Whole electrons as constraints: disulfane (HSSH) as the S1–S2 bond stretches, (10e, 8o)

The model geometry is C2, with these bond lengths in Å: S1–S2 2.07; S1–H1, S2–H2 1.36. Angle: H1–S1–S2 98°. Dihedral: H1–S1–S2–H2 −91°. From there S1–S2 is set to r = 2.07, 4.1, 5.2 and 6.6 Å, the pieces moving rigidly. At each point H is the Coulomb Hamiltonian of 10 electrons in the 8 active orbitals of a ¹A CASSCF/cc-pVDZ solution, with 12 inner orbitals (6 a, 6 b) kept full. This finite model is defined by its integrals in double precision, and its lower bounds say nothing about the continuum.

The active orbitals are rotated to diagonalize their Löwdin population on one side of the bond, A (S1 and H1), assigned to A if that exceeds ½, and made natural within each side. At 6.6 Å, A has orbitals 1, 2, 3 and 4 of these (C2 labels; each is a mixture of the two symmetries shown):
1 (a/b): S1 3s
2 (a/b): σ(S1–H1); S1 3p 59%, H1 1s 39%
3 (a/b): S1 3p
4 (a/b): σ*(S1–H1); H1 1s 48%, S1 3p 38%
5 (a/b): S2 3s
6 (a/b): σ(S2–H2); S2 3p 59%, H2 1s 39%
7 (a/b): S2 3p
8 (a/b): σ*(S2–H2); H2 1s 48%, S2 3p 38%

E(r) is H's lowest singlet eigenvalue, in millihartree (mEh) from −796.278 hartree, and the stretching energy is E(6.6 Å) − E(2.07 Å). Do the density-matrix lower bounds share out fractions of an electron, and what does it buy to forbid that?

Energy bounds are rounded outwards (lower ones down, upper ones up). The gaps and percentages that follow come from the printed numbers, and are rounded up where marked ≤.

⟨H⟩ is linear in the one- and two-electron density matrices (the moments), so its minimum under conditions that every state obeys is a lower bound, here certified in interval arithmetic. The minimizing moments are called the optimum. With annihilators a, occupations n = a†a and their total N, ⟨B†B⟩ ≥ 0 for any linear combination B of monomials aa (D), a†a† (Q) or a†a (G). For aaa (T1) or a†aa (T2), the three-electron terms cancel in ⟨B†B + BB†⟩ ≥ 0. The moments are spin-invariant, and obey the sum rules ⟨X(N − 10)⟩ = ⟨XS_z⟩ = 0 for X = 1 or a†a.

A count K, meaning a sum of occupations with integer coefficients, has integer eigenvalues, so ⟨(K − j)(K − j − 1)⟩ ≥ 0 for every whole j. This cut is linear in the moments. It says that if ⟨K⟩ has the fractional part f, then K's variance is at least f(1 − f), where G only asks for 0.

Full CI gives a numerically exact trial state Ψ, and a stretching energy of 70.191 mEh. Each lower bound below is followed by its gap to the trial energy, as a share of that. N_A counts the active electrons on A, and is listed by its mean and variance (rounded and uncertified).
r | E ≤ | N_A in Ψ | E ≥ by DQG | its N_A | E ≥ by DQG+T1+T2 | its N_A
2.07 Å | 0.490 | 5.000, 0.395 | −3.32 (5.4%) | 5.000, 0.390 | 0.447 (0.061%) | 5.000, 0.395
4.1 Å | 69.402 | 5.000, 0.006 | 65.06 (6.2%) | 5.000, 0.009 | 69.392 (0.014%) | 5.000, 0.006
5.2 Å | 70.513 | 5.000, 0.000 | 66.53 (5.7%) | 5.000, 0.001 | 70.510 (0.0043%) | 5.000, 0.000
6.6 Å | 70.681 | 5.000, 0.000 | 66.76 (5.6%) | 5.000, 0.001 | 70.680 (≤ 0.0015%) | 5.000, 0.000
At 6.6 Å neither optimum clearly breaks the cut for N_A, but other counts can still be too sharp.

At 6.6 Å, Ψ has the leading weights |22102210⟩ 0.969, |20122210⟩ 0.012, |22102012⟩ 0.012, |12112210⟩ 0.0022 (digits are occupations), and the mean occupations 2.00, 1.97, 1.00, 0.03, 2.00, 1.97, 1.00, 0.03. The DQG optimum has 1.99, 1.97, 1.01, 0.03, 1.99, 1.97, 1.01, 0.03. A search over coefficients 0 and ±1 now adds, at first one at a time, cuts that are violated by over 0.001 (n with no arrow counts both spins). Each line describes the optimum under the cuts above it, only the first few are shown, and a sum marked ≈ was taken before rounding. From DQG, each line's cut is the best of up to six tried.

From DQG, where E ≥ 66.76:
K = n₁↑ + n₂↓ + n₃↑ + n₄↓ − n₅↓ − n₆↓ − n₈↓ has the mean 0.503 and the variance 0.237, below 0.503×0.497 = 0.250 (in Ψ, 0.500 and 0.252). Imposing ⟨K(K − 1)⟩ ≥ 0 gives E ≥ 67.11, with 8.9% of the gap closed.
K = n₃ + n₇ has the mean 2.0117 and the variance 0.0022, below 0.0117×0.9883 = 0.0116 (in Ψ, 2.0000 and 0.0000). Imposing ⟨(K − 2)(K − 3)⟩ ≥ 0 gives E ≥ 67.20, with 11% of the gap closed so far.
K = n₂↑ + n₄↓ + n₆↓ + n₇↓ + n₈↑ − n₂↓ − n₄↑ − n₆↑ − n₈↓ has the mean 0.5036 and the variance 0.2409, below 0.5036×0.4964 = 0.2500 (in Ψ, 0.5000 and 0.2561). Imposing ⟨K(K − 1)⟩ ≥ 0 gives E ≥ 67.26, with 13% of the gap closed so far.
K = n₁↑ + n₂↑ + n₃↑ + n₄↑ has the mean 2.4994 and the variance 0.2478, below 0.4994×0.5006 = 0.2500 (in Ψ, 2.5000 and 0.2500). Imposing ⟨(K − 2)(K − 3)⟩ ≥ 0 gives E ≥ 67.37, with 16% of the gap closed so far.
K = n₁↑ + n₂↑ + n₄↑ + n₇↑ + n₈↓ − n₈↑ has the mean 2.5017 and the variance 0.2456, below 0.5017×0.4983 = 0.2500 (in Ψ, 2.5000 and 0.2547). Imposing ⟨(K − 2)(K − 3)⟩ ≥ 0 gives E ≥ 67.43, with 17% of the gap closed so far.

At 4.1 Å, the orbitals are 1 [S1 3s, a/b], 2 [σ(S1–H1), a/b], 3 [S1 3p, a/b], 4 [σ*(S1–H1), a/b], 5 [S2 3s, a/b], 6 [σ(S2–H2), a/b], 7 [S2 3p, a/b] and 8 [σ*(S2–H2), a/b], with the first 4 on A. Ψ has the leading weights |22102210⟩ 0.963, |20122210⟩ 0.012, |22102012⟩ 0.012, |22202200⟩ 0.0028, and the mean occupations 2.00, 1.97, 1.00, 0.03, 2.00, 1.97, 1.00, 0.03. The DQG optimum has 1.99, 1.97, 1.01, 0.03, 1.99, 1.97, 1.01, 0.03.

From DQG, where E ≥ 65.06:
K = n₁↑ + n₂↓ + n₃↑ + n₄↓ − n₅↓ − n₆↓ − n₈↓ has the mean 0.503 and the variance 0.237, below 0.503×0.497 = 0.250 (in Ψ, 0.500 and 0.252). Imposing ⟨K(K − 1)⟩ ≥ 0 gives E ≥ 65.40, with 7.8% of the gap closed.
K = n₃ + n₇ has the mean 2.0126 and the variance 0.0043, below 0.0126×0.9874 = 0.0124 (in Ψ, 2.0005 and 0.0007). Imposing ⟨(K − 2)(K − 3)⟩ ≥ 0 gives E ≥ 65.47, with 9.4% of the gap closed so far.
K = n₂↑ + n₄↓ + n₆↓ + n₇↓ + n₈↑ − n₂↓ − n₄↑ − n₆↑ − n₈↓ has the mean 0.5038 and the variance 0.2439, below 0.5038×0.4962 = 0.2500 (in Ψ, 0.5001 and 0.2562). Imposing ⟨K(K − 1)⟩ ≥ 0 gives E ≥ 65.49, with 9.9% of the gap closed so far.
K = n₁↑ + n₂↑ + n₃↑ + n₄↑ has the mean 2.4995 and the variance 0.2477, below 0.4995×0.5005 = 0.2500 (in Ψ, 2.5000 and 0.2500). Imposing ⟨(K − 2)(K − 3)⟩ ≥ 0 gives E ≥ 65.62, with 13% of the gap closed so far.
K = n₁ + n₂ + n₄ has the mean 3.9944 and the variance 0.0029, below 0.9944×0.0056 = 0.0056 (in Ψ, 3.9997 and 0.0003). Imposing ⟨(K − 3)(K − 4)⟩ ≥ 0 gives E ≥ 65.68, with 14% of the gap closed so far.

The lower bounds after up to 42 such cuts each (at most 12 a round), with the share of each gap that the cut for N_A alone closes, and that all of them close (– if the search found none violated by over 0.001 at the start, or there was no gap):
r | DQG and cuts | N_A alone | all cuts | DQG+T1+T2 and cuts | N_A alone | all cuts
2.07 Å | −3.32 (5.4%) | – | 0% | 0.447 (0.061%) | – | –
4.1 Å | 66.12 (4.7%) | – | 24% | 69.392 (0.014%) | – | –
5.2 Å | 67.34 (4.5%) | – | 20% | 70.510 (0.0043%) | – | –
6.6 Å | 67.68 (4.3%) | – | 23% | 70.680 (≤ 0.0015%) | – | –

At 6.6 Å, DQG with cuts (72 s, the whole search included) is still looser than DQG+T1+T2 without (35 s). In this orbital space the stretching energy is at least 66.76 − 0.490 = 66.27 mEh by DQG, and at least 70.680 − 0.490 = 70.19 by DQG+T1+T2.